Frustrated array of π junctions on the Shastry–Sutherland lattice: moment bootstrap

On the infinite Shastry–Sutherland lattice (a square lattice with orthogonal diagonals in every second square), each site has a phase θ and an integer charge n = −i∂/∂θ. A site has 4 square bonds and 1 diagonal bond. With θ_ij = θ_i − θ_j,
H = ½ Σ n_i² + (1/8) Σ_square cos θ_ij + (3/8) Σ_diagonal cos θ_ij.
Bound the ground-state energy per site, e.

Bounds and proved ranges are rounded outwards (lower ends down, upper ends up). Gaps come from the rounded bounds.

A first lower bound is an uncertainty relation. Let C + iS = −(1/8) Σ_square exp i(θ − θ_j) − (3/8) exp i(θ − θ_diagonal) around a site, so that C² + S² ≤ 49/64. For A = n − i(0.6)S, A†A ≥ 0 reads n² ≥ 0.6C − 0.36S². A site's energy is at least ½n² − ½C ≥ 0.18C² − 0.2C − 0.1378125, so e ≥ −0.194.

Trial states give the upper bounds 0 from mean-field theory, which has n = 0; −0.0353 from a product of clusters of 4 sites.

The bootstrap works with the moments of a large periodic lattice's ground state, which stays a ground state when averaged over the space group, complex conjugation, the global phase and (θ, n) → (−θ, −n). Let 1 be a neighbour of site 0 across a square bond and 2 be a neighbour across a diagonal bond, with a prime for another such neighbour, and average over the choices. Products are Weyl-ordered. Then
e = ½⟨n²⟩ + ¼⟨cos(θ₀ − θ₁)⟩ + (3/16)⟨cos(θ₀ − θ₂)⟩.
Minimizing this under constraints that the ground state obeys gives a lower bound. For any operators O, the matrix ⟨O†O′⟩ is positive (positivity), and ⟨[H, O]⟩ = 0 (stationarity). As no O can lower the energy, the matrix G(O, O′) = ½⟨O†[H, O′] + O′†[H, O]⟩ is positive too (stability). For example,
⟨[H, n₀ exp i(θ₀ − θ₁)]⟩ = 1/16 + (3/16)⟨cos(θ₁ − θ₁′)⟩ + (3/16)⟨cos(θ₁ − θ₂)⟩ − ⟨n₀n₁ cos(θ₀ − θ₁)⟩ + ⟨n₀² cos(θ₀ − θ₁)⟩ − (1/16)⟨cos(2θ₀ − 2θ₁)⟩ − (3/16)⟨cos(2θ₀ − θ₁ − θ₁′)⟩ − (3/16)⟨cos(2θ₀ − θ₁ − θ₂)⟩ = 0
⟨[H, n₀ exp i(θ₀ − θ₂)]⟩ = 3/16 + ¼⟨cos(θ₁ − θ₂)⟩ − ⟨n₀n₂ cos(θ₀ − θ₂)⟩ + ⟨n₀² cos(θ₀ − θ₂)⟩ − (3/16)⟨cos(2θ₀ − 2θ₂)⟩ − ¼⟨cos(2θ₀ − θ₁ − θ₂)⟩ = 0
G(n, n) = −¼⟨cos(θ₀ − θ₁)⟩ − (3/16)⟨cos(θ₀ − θ₂)⟩
G(exp(iθ), exp(iθ)) = 1/2
G(n exp(iθ), n exp(iθ)) = 1/8 + (3/2)⟨n²⟩ − ¼⟨cos(θ₀ − θ₁)⟩ − (3/16)⟨cos(θ₀ − θ₂)⟩
G(exp(iθ), n exp(iθ)) = 1/4 + ⟨n²⟩

The first rung is positivity for the operators 1, n₀, and n_j and exp ±iθ_0j for the 5 neighbours j of site 0. Later rungs add stationarity and stability, which grow with the moments in use, and these groups of operators (not counting any that the first rung has):
phases (17 operators): exp iθ within two steps
far (45 operators): n and exp iθ_ij on bonds with an end within one step
two-step (42 operators): exp iθ_ik for two-step paths ijk that contain site 0
doubles (70 operators): exp 2iθ_ij on bonds at site 0, and exp ±i(θ_ji + θ_jk) for paths ijk that contain site 0
kicks (32 operators): exp iθ_i times 1, n_i, n_j or exp iθ_ij on the same bonds
currents (20 operators): n_i exp ±iθ_ij there
Each dual certificate is checked in interval arithmetic. Its residual is controlled by a priori bounds from ⟨n²⟩ ≤ 0.88, which holds because e is at most the energy of n = 0.

Each row keeps the earlier constraints. Where there was a choice, the first column shows the gap that each candidate would leave, and the best was taken. Gaps to −0.0353 are relative to the best trial state's gain over the state n = 0, which is 0.0353.
gap if added | added | moments | largest matrix | e ≥ | gap | seconds (other candidates excluded)
– | first rung | 21 | 17 | −0.0835 | 137% | 0.02
phases 137%, far 129%, two-step 98%, doubles 72%, kicks 55%, currents 56%, stationarity 137%, stability 137% | kicks | 83 | 32 | −0.0548 | 55% | 0.04
phases 51%, far 55%, two-step 54%, doubles 52%, currents 55%, stationarity 53%, stability 55% | phases | 129 | 43 | −0.0534 | 51% | 0.05
far 51%, two-step 51%, doubles 48%, currents 51%, stationarity 48%, stability 50% | doubles | 542 | 87 | −0.0521 | 48% | 0.4
far 44%, two-step 43%, currents 35%, stationarity 46%, stability 46% | currents | 569 | 107 | −0.0476 | 35% | 0.6
far 32%, two-step 29%, stationarity 34%, stability 32% | two-step | 1001 | 149 | −0.0455 | 29% | 2
far 28%, stationarity 28%, stability 28% | stability | 1803 | 149 | −0.0453 | 28% | 9
far 28%, stationarity 27% | stationarity | 1803 | 149 | −0.0449 | 27% | 9
– | far | 2658 | 188 | −0.0448 | 27% | 25
The last rung has 190 stationarity equations. Its gap is 33% without currents, 31% without doubles, 29% without two-step, 28% without stability, 28% without stationarity and still 27% without any one of far, phases or kicks.

Some optimal moments of the first and last rungs follow. They are uncertified, and quantities at an optimum use their unrounded values. Extremizing a moment on the last rung, with the energy held below the best trial state's, proves a range for it. A dash marks a first-rung moment that isn't in e, or a range that wasn't calculated.
moment | first rung | last rung | proved range
⟨n²⟩ | 0.084 | 0.079 | 0.055 to 0.133
⟨cos(θ₀ − θ₁)⟩ | −0.22 | −0.10 | −0.17 to −0.03
⟨cos(θ₀ − θ₂)⟩ | −0.37 | −0.31 | −0.41 to −0.21
⟨n₀n₁⟩ | – | −0.006 | –
⟨cos(2θ₀ − 2θ₁)⟩ | – | −0.003 | –
At the last optimum, G(exp(iθ), n exp(iθ))² ≤ G(exp(iθ), exp(iθ)) G(n exp(iθ), n exp(iθ)) reads 0.329² ≤ 0.500 × 0.327. In all, −0.0448 ≤ e ≤ −0.0353. Fitted to the last rung's moments, the operator A ≈ n₀ + 0.12i Σ_square sin θ_0j + 0.35i Σ_diagonal sin θ_0j + 0.0027i Σ_square sin 2θ_0j + 0.026i Σ_diagonal sin 2θ_0j has ⟨A†A⟩ = 0.0014 before rounding, against 0.079 for its first term alone, so its square is a nearly tight constraint.

With kicks, phases, doubles, currents and two-step added, at other Josephson couplings:
factor | e ≥ | trial state's e | ⟨n²⟩
1/4 | −0.00308 | −0.00240 | 0.001 to 0.013
1/2 | −0.0121 | −0.0093 | 0.006 to 0.050
2 | −0.152 | −0.122 | 0.06 to 0.38
4 | −0.433 | −0.364 | 0.13 to 0.73